Cutting a C₁₃H₁₃ radical with one hexagon into fragments: lower bounds in the Hubbard model

The molecule is C₁₃H₁₃, with the SMILES [CH2]C(=C)C=Cc1ccc(C=C)cc1. Its 13 carbons, numbered in that order, have one π orbital each, and the 13 bonds are 1–2–3, 4–5–…–11, 12–13, 2–4, 6–13 and 9–12. The Hamiltonian is H = −t Σ hᵢⱼ + U Σ nᵢ↑nᵢ↓, where hᵢⱼ = Σσ (c†ᵢσ cⱼσ + h.c.) hops along a bond. Here t = 1 and U = 2, so energies are in units of t.

We bound E₀, the lowest energy of this finite lattice model with 13 π electrons, using interacting pieces of at most six atoms.

Bounds are rounded outwards (lower ones down, upper ones up), unless marked “about”. Gaps and percentages come from the printed numbers.

From above, the best determinant found gives −9.992 and a matrix-product state of bond dimension 200 gives E₀ ≤ −10.844, with a hopping energy of −15.1. For a lower bound, put xᵢ = nᵢ − 1 and qᵢ = xᵢ²/2. Since Σxᵢ = 0, the on-site terms equal 2Σqᵢ. If H is cut into pieces, E₀ is at least the sum of their lowest eigenvalues, each taken over all electron numbers N and spins S (Anderson's bound).

Start with the bonds. Each term is shared equally among those of the 13 pieces that contain it. Like pieces share a row.

piece | how many | N, S | energy ≥
−h₁₂ + 2q₁ + (2/3)q₂ | 2 | 2, 0 | −1.44152
−h₂₄ + (2/3)q₂ + q₄ | 7 | 2, 0 | −1.62628
−h₄₅ + q₄ + q₅ | 3 | 2, 0 | −1.56156
−h₁₀,₁₁ + q₁₀ + 2q₁₁ | 1 | 2, 0 | −1.38601

So E₀ ≥ −2×1.44152 − 7×1.62628 − 3×1.56156 − 1.38601 = −20.33769. The pieces' ground states disagree: ⟨q₁₀⟩ is 0.162 in {10, 11} but 0.199 in {9, 10} (the symmetry-averaged trial state has 0.164). Moving a little of a term to the piece where it contributes the higher energy raises the sum.

The next table tunes the shares, then adds a free-electron piece that spans the whole graph (its minimum is −Σ|one-electron levels|), and then lets overlapping pieces trade terms Sᵢ·Sⱼ, xᵢxⱼ and longer hops that cancel in the sum. A piece that lies inside a larger one is dropped. A linking piece is a bond that those rings miss, with its neighbours if that makes at most six.

pieces | how many | atoms in each | equal | tuned | free piece | trades | gap/hopping energy | seconds
bonds | 13 | 2 | −20.338 | −20.301 | −14.227 | −14.227 | 22% | 1.4
stars (an atom and its neighbours) | 10 | 3–4 | −12.851 | −11.894 | −11.878 | −11.864 | 6.8% | 2.4
connected triples | 16 | 3 | −14.131 | −13.210 | −12.563 | −12.524 | 11% | 3.4
hexagons with linking pieces | 5 | 4–6 | −12.481 | −11.572 | −11.563 | −11.302 | 3.0% | 7.8
connected sets of four | 20 | 4 | −13.932 | −11.832 | −11.809 | −11.415 | 3.8% | 8.2
bonds with all their neighbours | 10 | 4–5 | −13.031 | −11.722 | −11.695 | −11.226 | 2.5% | 6.7

For the bonds with all their neighbours, the three steps remove 60%, 1% and 21% of the equal shares' gap. The bonds with all their neighbours end above the hexagons with linking pieces, although the latter have up to six atoms. Without the free piece, the tuned bonds do worse than simply dropping U, which gives about −16.11.

Here is a whole certificate on the hexagons with linking pieces, with the shares from the column “tuned” rounded. One piece is left with no terms. A piece's slack is its mean in the trial state less its bound.

piece | copies | N, S | energy ≥ | slack
−(h₁₂ + h₂₃ + h₂₄) − 0.3h₄₅ + 2(q₁ + q₂ + q₃) + 1.5q₄ − 0.4q₅ | 1 | 5, 1/2 | −2.723 | 0.079
−0.7h₄₅ − h₅₆ − 0.5(h₆₇ + h₆,₁₃) + 0.5q₄ + 2.4q₅ + 1.7q₆ | 1 | tie, 4 to 6 electrons | −2.461 | 0.252
−0.5(h₆₇ + h₆,₁₃) − (h₇₈ + h₁₂,₁₃) − 0.6(h₈₉ + h₉,₁₂) + 0.3q₆ + 2(q₇ + q₈ + q₁₂ + q₁₃) + 0.7q₉ | 1 | 6, 0 | −3.787 | 0.277
−0.4(h₈₉ + h₉,₁₂) − (h₉,₁₀ + h₁₀,₁₁) + 1.3q₉ + 2(q₁₀ + q₁₁) | 1 | tie, 4 to 6 electrons | −2.606 | 0.125

So E₀ ≥ −2.723 − 2.461 − 3.787 − 2.606 = −11.577. The slacks add up to 0.733, which is this certificate's gap, and 38% of that lies in the piece on {6, 7, 8, 9, 12, 13}. The best entry in the table of all the cuts gives −11.226 ≤ E₀ ≤ −10.844.